The kinetic energy of [CH₂CHCHNH₂]⁺ from energy bounds alone

C₃H₆N⁺ is the planar all-trans zigzag CH₂–CH–CH–NH₂, numbered 1 to 4 in that order. Its chain bonds lie in the yz plane at ±30° to +y, with the even atoms towards +z, and all its angles are 120°. It has C1–C2 = 1.36, C2–C3 = 1.43, C3–N4 = 1.30, C–H = 1.09 and N–H = 1.01 Å. Ĥ is the Coulomb Hamiltonian of 4 π electrons (26 more are frozen) in 4 orbitals: π₁² π₂² of Hartree–Fock (RHF) in cc-pVDZ, and the 2 virtual π combinations closest to the STO-3G space. Its rounded integrals define a finite-basis problem, not the continuum one. Energies are in mEh, with totals counted from E(RHF) = −171.312 Eh. The Fock levels are π₁ −753 (60% on N4), π₂ −582 (48% on C2), π₃ −67 (43% on C3) and π₄ 141 (42% on C2). Percentages are uncertified weights of orbitals on atoms and, below, of vectors in excitations i → a of the RHF determinant (only the largest are listed).

ψ is the lowest of 20 ¹A′ states (in Cs), and A is the kinetic energy, ½Σp² over the 4 active electrons (in Eh). Operators are projected on these states. Enclose ⟨A⟩ in ψ from the concavity of the lowest energy of Ĥ + λA, using a sharp floor under the second level and these trial states, found anew at each λ in fixed orbitals: Ritz vectors in the Hartree–Fock determinant's Krylov spaces. Bounds are rounded outwards. Widths are taken from the printed bounds; other table entries, intermediate steps and diagnostics use unrounded values.

As exceptions, the worked example's bounds on ⟨A⟩, its δ, each λ* and ratios quoted in the text come from the printed numbers. The Ritz bound U is rounded up, and Temple's L down.

Shell by shell, RHF gives 2×1.326 (π₁) + 2×1.126 (π₂) ≈ 4.9. A's spectrum lies between A₋ = 4.6 and A₊ = 8.77. With ψ as a trial state, the lowest ¹A′ level of Ĥ + λ(A − 4.91) obeys E₀(λ) ≤ E₀(0) + λ(⟨A⟩ − 4.91). So ⟨A⟩ is enclosed by a Ritz bound U ≥ E₀(0) and Temple's L = E − σ²/(β − E) ≤ E₀(±λ), where E and σ are a trial state's mean energy and spread. β is the second level (at λ = 0, 88% π₂ → π₃) rounded down, and is proved by an untimed Cholesky factorization after lifting the lowest state. λ is in mEh per Eh.

Krylov 4 (4 functions) has U = −36.914. At λ = 50, L = −36.5038 − 16.945²/(320 + 36.5038) ≈ −37.310, so ⟨A⟩ ≥ 4.91 + (−37.310 + 36.914)/50 ≈ 4.902. At λ = −50, L = −39.4996 − 15.983²/(214 + 39.4996) ≈ −40.508, so ⟨A⟩ ≤ 4.91 + (−36.914 + 40.508)/50 ≈ 4.982.
λ | E | σ | β | L | ⟨A⟩
−200 | −68.083 | 26.3 | 29 | −75.204 | ≤ 5.102
−100 | −44.861 | 16.4 | 156 | −46.208 | ≤ 5.003
−50 | −39.500 | 16.0 | 214 | −40.508 | ≤ 4.982
−20 | −37.659 | 16.2 | 247 | −38.585 | ≤ 4.994
−10 | −37.242 | 16.3 | 257 | −38.149 | ≤ 5.034
0 | −36.915 | 16.4 | 268 | −37.803 | –
10 | −36.674 | 16.6 | 279 | −37.543 | ≥ 4.847
20 | −36.516 | 16.7 | 289 | −37.370 | ≥ 4.887
50 | −36.504 | 16.9 | 320 | −37.310 | ≥ 4.902
100 | −37.846 | 17.3 | 369 | −38.584 | ≥ 4.893
200 | −44.662 | 18.1 | 460 | −45.309 | ≥ 4.868

Summed over excited states, the uncertified curvature −E₀″(0) is χ = 2×0.107²/372 (41% π₁ → π₃) + 2×0.241²/455 (44% π₂ → π₄) + 2×0.271²/824 (32% π₂² → π₃ π₄) + 2×0.284²/1005 (55% π₁² → π₃²) + … ≈ 0.000868. If the uncertainty δ = U − L(0) = 0.889 and χ stayed constant, ±λ would give a width of 2δ/λ + χλ, which is least, 0.079, at λ* = √(1.778/0.000868) ≈ 45. Of the actual 0.080, rounding aside, about 55% comes from curvature, 28% from the errors of L and the rest from the error of U. Upper bounds E cannot replace L: doing so at λ = ±1 would claim [4.93787, 4.93874], and miss the true 4.93914.

For each trial space, trying round λ in a range set by λ*, the excitation gap and A's spread, and with the width in units of 0.0340, the distance from RHF's 4.9051 to the uncertified true 4.9391:
trial | dimension | ms each | δ | λ* | best λ tried | lower | upper | width
RHF | 1 | <0.1 | 110 | 500 | 500, −100 | 4.6 | 7.0 | 71
Krylov 2 | 2 | 0.2 | 10 | 150 | 200, −100 | 4.82 | 5.17 | 10
Krylov 4 | 4 | 0.3 | 0.89 | 45 | ±50 | 4.902 | 4.982 | 2.4
Krylov 6 | 6 | 0.6 | 0.044 | 10 | ±10 | 4.930 | 4.949 | 0.56
Krylov 8 | 8 | 0.8 | 0.0015 | 1.9 | ±2 | 4.9375 | 4.9408 | 0.097

From Krylov 4 to Krylov 8, δ shrinks 590-fold and the width 24-fold. The RHF value, 4.90512, is first excluded by Krylov 6, and Krylov 8 proves that correlation in this space raises ⟨A⟩ by 0.0323 to 0.0357 Eh. Of the uncertified shift, 0.0340, changes of occupation (chiefly π₁ −0.034, π₂ −0.067, π₃ +0.063 and π₄ +0.038) supply 0.0900. The other −0.0560 is off-diagonal, A_pq times the density matrix, with its largest terms from π₂–π₃ (2×0.155×(−0.0771) ≈ −0.024), π₁–π₃ (2×0.267×(−0.0414) ≈ −0.022) and π₁–π₄ (2×0.133×(−0.0240) ≈ −0.0064).

Varying C3–N4, with new orbitals but λ kept near its best value above, Krylov 8 gives:
C3–N4 | RHF value | β − U | δ | λ | lower | upper
1.10 Å | 5.029 | 366 | 0.00075 | ±1 | 5.0815 | 5.0840
1.30 Å | 4.905 | 305 | 0.0015 | ±2 | 4.9375 | 4.9408
1.40 Å | 4.888 | 277 | 0.0021 | ±2 | 4.9098 | 4.9137
1.60 Å | 4.919 | 224 | 0.0041 | ±2 | 4.9265 | 4.9325

So ⟨A⟩ is lower at 1.40 Å than at any other value shown.